Two qubits with antisymmetric exchange, and one mode with transverse coupling

With Pauli matrices X, Y, Z and an untruncated oscillator a, in units of a's quantum,
H = 0.5(Z₁ + Z₂) + 0.5(X₁Z₂ − Z₁X₂) + a†a + X₁(a + a†).
Bound the ground energy E from below, by sums of squares and by constraints on the ground state's moments.

Bounds are rounded outwards (lower ones down, upper ones up). Gaps and percentages come from the printed numbers, unless stated otherwise.

H is real. A Ritz state with up to 12 quanta gives E ≤ −2.13066387, which is S ≈ 0.716 below the uncoupled level at −1.4142. Dropping the square A†A with A = X₁ + a leaves −1 + 0.5(Z₁ + Z₂) + 0.5(X₁Z₂ − Z₁X₂), so E ≥ −2.4143, a gap of 0.40 S.

Any other squares A†A may be dropped too, if what remains acts on the qubits alone. Letting A combine a, a† and qubit operators of the same symmetry gives −2.1636, closing 88% of that gap. Further terms in A, the best pair first, with the runners-up in brackets:
X₁a and X₁a†: −2.1364, 98% closed (in their place, the pair with Z₂a would reach about −2.1429 and that with X₁Z₂a −2.1429).
iY₁a and iY₁a†: −2.1326, 99% closed (in their place, the pair with Z₁a would reach about −2.1326 and that with iY₁X₂a −2.1326).

Pruned and rounded, such a certificate is H = R + Σ Qᵢⱼvᵢ†vⱼ, with Q positive semidefinite and given by its lower triangle:
v = (1, X₁, Z₁, Z₁X₂, a, a†, X₁a, X₁a†),
Q = [1.016; −0.029, 0.051; 0.25, −0.017, 0.066; −0.25, 0.017, −0.065, 0.066; 0.45, 0.035, 0.108, −0.108, 0.295; −0.421, 0.023, −0.108, 0.108, −0.19, 0.182; 0.507, 0.004, 0.114, −0.114, 0.19, −0.19, 0.32; 0.435, −0.033, 0.114, −0.114, 0.19, −0.19, 0.19, 0.203].
Expanding reproduces H's terms with oscillators, here up to adjoints:
X₁a: 0.507 + 0.435 + 0.035 + 0.023 = 1
a†a: 0.295 + 0.182 + 0.32 + 0.203 = 1
a: 0.45 − 0.421 + 0.004 − 0.033 = 0
iY₁a: 0.114 − 0.114 = 0
Z₁a: 0.108 − 0.108 = 0
iY₁X₂a: −0.114 + 0.114 = 0
Z₁X₂a: −0.108 + 0.108 = 0
a²: −0.19 + 0.19 = 0
X₁a²: 0.19 − 0.19 = 0
X₁a†a: 2·0.19 − 2·0.19 = 0
What remains is R = −1.584 + 0.438X₁ + 0.13X₂ + 0.5Z₂ + 0.5X₁Z₂, whose lowest eigenvalue gives E ≥ −2.155. This short version closes 91% of the first gap.

Allowing every A that is linear in the oscillator is the same as minimizing ⟨H⟩ over moments of degree 2 with all ⟨A†A⟩ ≥ 0, and gives −2.13167. An eigenstate also has ⟨[H, O]⟩ = 0, which that optimum violates. Of the most violated cases, these four gain most, with shares from unrounded bounds:
[H, X₂a²] = −2X₁X₂a − 2X₂a² + iY₂a² + iX₁Y₂a² has the mean 0.043. Imposed alone, it closes 15% of what is left.
[H, Z₁X₂a] = −iY₁X₂ − Z₁X₂a + iZ₁Y₂a − 2i(Y₁X₂a² + Y₁X₂a†a) has the mean 0.030. Imposed alone, it closes 13% of what is left.
[H, Z₁a] = −iY₁ − Z₁a − iY₁Z₂a − 2i(Y₁a² + Y₁a†a) has the mean −0.030. Imposed alone, it closes 13% of what is left.
[H, Y₁Y₂a] = iZ₁Y₂ − i(X₁Y₂a + Y₁X₂a) − Y₁Y₂a + 2i(Z₁Y₂a² + Z₁Y₂a†a) has the mean −0.030. Imposed alone, it closes 13% of what is left.
A ground state has ⟨O†[H, O]⟩ ≥ 0 as well, since O cannot lower its energy. One case limits the fourth moment:
O = a²: ⟨2X₁a†²a + 2a†²a²⟩ ≤ 0.

In the table O runs over the products whose commutator fits the degree, and ⟨Oᵢ†[H, Oⱼ]⟩ is a positive matrix.
constraints | moments | lower bound | gap/S | time
degree 2: squares | 51 | −2.13167 | 0.0014 | 10 ms
and [H, O] | 51 | −2.13081 | 2.0e-4 | 10 ms
and O†[H, O] | 51 | −2.130711* | 6.6e-5 | 70 ms
degree 4: squares alone | 125 | −2.13167 | 0.0014 | 50 ms
and O†[H, O] for O = a² | 125 | −2.13086 | 2.7e-4 | 40 ms
and [H, O] | 125 | −2.130708 | 6.2e-5 | 50 ms
and O†[H, O] | 125 | −2.13066401* | 2.0e-7 | 0.3 s
*Proved, but the solver was too inaccurate to tell whether these constraints give more.
Squares of degree 4 alone gain nothing, as their quartic terms cannot cancel. The solver's residuals are bounded with the ground state's ‖aᵏψ‖ ≤ 1, which follows from taking those powers for O. Maximizing ⟨H⟩ under the last row's constraints gives E ≤ −2.1306636 with no trial state.

With ⟨H⟩ held below the Ritz bound, the sixth row encloses these moments of the equal mixture of ground states:
moment | first row's optimum (uncertified) | proved
⟨Z₁⟩ | −0.279 | [−0.2768, −0.2765]
⟨Z₂⟩ | −0.940 | [−0.9440, −0.9436]
⟨X₁Z₂⟩ | −0.940 | [−0.9440, −0.9436]
⟨Z₁X₂⟩ | 0.279 | [0.2765, 0.2768]
⟨X₁a⟩ | −0.875 | [−0.8759, −0.8755]
⟨a²⟩ | 0.875 | [0.8755, 0.8759]
⟨a†a⟩ | 0.837 | [0.8408, 0.8416]